Lattice gas on the bcc lattice, with a hard core, V₆ and V₈

The infinite bcc lattice consists of the integer points (x, y, z) with all three coordinates even or all odd, with metric R² = x² + y² + z². Each site has an occupation n = 0 or 1, and H = Σ V nᵢnⱼ, counting each pair once, with couplings labelled by symmetry class. No two particles may form a pair of class 1, 2, 3, 4 or 5.

class | R² | example | pairs per site
1 | 3 | (0,0,0) to (1,1,1) | 4
2 | 4 | (0,0,0) to (2,0,0) | 3
3 | 8 | (0,0,0) to (2,2,0) | 6
4 | 11 | (0,0,0) to (3,1,1) | 12
5 | 12 | (0,0,0) to (2,2,2) | 4
6 | 16 | (0,0,0) to (4,0,0) | 3
8 | 20 | (0,0,0) to (4,2,0) | 12

Bound the least energy per site E₀ at each density θ from 0 to close packing, for (V₆, V₈) = (1, −1), (−8, 7) and (5, −2).

With spatial averages θ = ⟨n⟩ and P = ⟨nᵢnⱼ⟩, the energy per site is E = 3V₆P₆ + 12V₈P₈. An inequality that holds in every state of a small cluster can be averaged over all the cluster's symmetry images. That makes it a linear constraint on these moments in any configuration, periodic or not. Below, a, b, c, … are the values on a cluster's sites, in order, and brackets give the classes of their pairs. Coexisting domains of two structures attain the chord between their points (θ, E). Kanamori's method proves a chord to be E₀ by writing E minus the chord as a sum of nonnegative terms.

For (1, −1), E = 3P₆ − 12P₈. A search of periodic cells suggests these structures, with moments (θ, P₆, P₈):
I: the empty lattice; (0, 0, 0); E = 0
II: particles only at (0,0,0), with periods (4,0,0), (2,4,0), (2,0,4) (16-site cell, space group I4/mmm); (1/16, 1/48, 1/48); E = −3/16
III: particles only where 6x + 5y + 3z ≡ 0 mod 15 (15-site cell, space group I4/m); (1/15, 0, 1/90); E = −2/15

On the 7-site cluster a (0,0,−2), b (0,−2,0), c (0,0,0), d (2,0,0), e (4,0,0), f (0,2,0), g (0,0,2) [ab, ac, ad, af, bc, bd, bg, cd, cf, cg, de, df, dg, fg excluded; ag, bf, ce in class 6; ae, be, ef, eg in 8], the integer N = a+b+c+d−e+f+g has ⟨N⟩ = 5θ and ⟨N²⟩ = 7θ + 2P₆ − 8P₈, so N(N−1) ≥ 0 gives L₁ = θ + P₆ − 4P₈ ≥ 0.
Chord I–II is exact, as E + 3θ = 3L₁ ≥ 0.
On the 25-site cluster a (0,0,−2), b (2,0,−2), c (0,2,−2), d (−1,−1,−1), e (1,−1,−1), f (−1,1,−1), g (1,1,−1), k (0,−2,0), l (2,−2,0), m (−2,0,0), o (0,0,0), p (2,0,0), r (−2,2,0), s (0,2,0), t (2,2,0), u (−1,−1,1), v (1,−1,1), w (−1,1,1), β (1,1,1), γ (0,−2,2), ζ (−2,0,2), η (0,0,2), κ (2,0,2), ξ (0,2,2), π (2,2,2), add these lines, whose means follow the arrows:
  4π + b + c + l + r + γ + ζ − 2(a + d + e + f + g + k + m + o + p + s + t + u + v + w + β + η + κ + ξ) → −26θ
  2(aη + ks + mp) → 6P₆
  2(aκ + aξ + kt + kξ + mt + mκ) − (aγ + aζ + bm + bη + ck + cη + kr + lm + ls + pr + pζ + sγ) − 4(bπ + cπ + lπ + rπ + γπ + ζπ) → −24P₈
  2(dt + dκ + dξ + eξ + fκ + tu) − (bu + bw + cu + cv + er + eζ + fl + fγ + gγ + gζ + lw + rv) → 0, in a further class 7, with R² = 19
  br + bγ + cl + cζ + lζ + rγ − (bξ + cκ + lξ + rκ + tγ + tζ) → 0, in a further class 9, with R² = 24
Over 139 allowed states the least sum is −2, so L₂ = 1 − 13θ + 3P₆ − 12P₈ ≥ 0.
Chord II–III is exact, as E − (13θ − 1) = L₂ ≥ 0.
On a (0,0,−2), b (1,−1,−1), c (−1,1,−1), d (1,1,−1), e (0,−2,0), f (−2,0,0), g (0,0,0), k (2,0,0), l (0,2,0), m (2,2,0), o (−1,−1,1), p (1,−1,1), r (−1,1,1), s (1,1,1), t (3,1,1), u (1,3,1), v (0,0,2), w (2,0,2), β (0,2,2), γ (2,2,2), ζ (1,1,3), add:
  −(b + c + d + g + k + l + m + o + p + r + s + v + w + β + γ) → −15θ
  bβ + bγ + cw + cγ + mo + oγ − (at + au + et + eζ + fu + fζ) → 0, in class 7
Over 58 allowed states the least sum is −1, so L₃ = 1 − 15θ ≥ 0.
Also 1/15 − θ = (1/15)L₃, so III is close-packed.

So at chemical potential μ the ground state has θ = 1/16 for −3 < μ < 13. A linear program at fixed θ also bounds E₀, starting from the range that the one-site moment leaves each term alone (Fréchet's inequalities). The table gives its bound at the θ of II and III as larger clusters are admitted, and the worst gap there, relative to |E| = 3/16 of II.

θ | 1/16 | 1/15 | gap
each term alone (Fréchet) | −3/4 | −4/5 | 356%
plus L on ≤ 7 sites | −3/16 | −1/5 | 36%
plus L on ≤ 21 sites | −3/16 | −1/5 | 36%
plus L on ≤ 25 sites | −3/16 | −2/15 | 0

For (−8, 7), E = −24P₆ + 84P₈. The candidates are:
I: θ = 0, E = 0
IV: particles only at (0,0,0), with periods (4,0,0), (0,4,0), (0,0,4) (16-site cell, space group Pm-3m); (1/16, 1/16, 0); E = −3/2
III: θ = 1/15, E = 14/15

On (0,0,0), (4,0,0), (0,2,0) [ac excluded; ab in 6; bc in 8], (a−b+c)(a−b+c−1) ≥ 0 gives L₄ = θ − P₆ − P₈ ≥ 0.
Chord I–IV is exact, as E + 24θ = 24L₄ + 108P₈ ≥ 0.
On a (0,0,−2), b (2,0,−2), c (0,2,−2), d (2,2,−2), e (−1,−1,−1), f (1,−1,−1), g (−1,1,−1), k (1,1,−1), l (3,1,−1), m (1,3,−1), o (0,−2,0), p (−2,0,0), r (0,0,0), s (2,0,0), t (0,2,0), u (2,2,0), v (−1,−1,1), w (1,−1,1), β (−1,1,1), γ (1,1,1), ζ (3,1,1), η (1,3,1), κ (0,0,2), ξ (2,0,2), π (0,2,2), ρ (2,2,2), add:
  −2(a + e + f + g + k + o + p + r + s + t + u + v + w + β + γ + κ) → −32θ
  2(aκ + ot + ps) − 2(bξ + cπ + dρ) → 0, in class 6
  2(bp + co + el + em + ou + oπ + pu + pξ + vζ + vη) − 2(bρ + cρ + dξ + dπ) → 12P₈
  2(de + eu + uv + vρ) − 2(bη + cζ + lπ + mξ) → 0, in class 7
  do + dp + oρ + pρ − 2(bπ + cξ) → 0, in class 9
Over 127 allowed states the least sum is −2, so L₅ = 1 − 16θ + 6P₈ ≥ 0.
On the sites of L₅, add:
  −(a + κ) − 2(e + f + g + k + o + p + r + s + t + u + v + w + β + γ) → −30θ
  2(ot + ps) − 2(bξ + cπ + dρ) → −2P₆
  2(ou + pu) + bp + co + el + em + oπ + pξ + vζ + vη − (aξ + aπ + bκ + cκ) − 2(bρ + cρ + dξ + dπ) → 0, in class 8
  2(de + eu + uv + vρ) − (aζ + aη + bη + cζ + lκ + lπ + mκ + mξ) → 0, in class 7
  do + dp + oρ + pρ − (aρ + bπ + cξ + dκ) → 0, in class 9
Over 127 allowed states the least sum is −2, so L₆ = 1 − 15θ − P₆ ≥ 0.
Chord IV–III is exact, as E − (584θ − 38) = 14L₅ + 24L₆ ≥ 0.
So θ = 1/16 for −24 < μ < 584.

For (5, −2), E = 15P₆ − 24P₈. The candidates are:
I: θ = 0, E = 0
V: particles only where 4x + y + 2z ≡ 0 mod 18 (18-site cell, space group R-3); (1/18, 0, 1/72); E = −1/3
III: θ = 1/15, E = −4/15

Chord I–V is exact, as E + 6θ = 6L₁ + 9P₆ ≥ 0.
On a cluster of 26 sites, optimized weights (not listed), checked on all 124 allowed states, give L₇ = 3 − 29θ + 47P₆ − 84P₈ ≥ 0.
Chord V–III is not proved: E − (6θ − 18/25) = (24/25)L₁ + (6/25)L₇ + (69/25)P₆ ≥ 0 falls 4/75 short, at moments (3/50, 0, 3/200) for which no structure was found.
At θ = 1/18 the linear program's bound, with Fréchet's inequalities always kept, drops from −1/3 to −25/63 without L₁. No other single L matters there.

The searches whose results were kept took 2 s, with candidate clusters and inequalities already listed.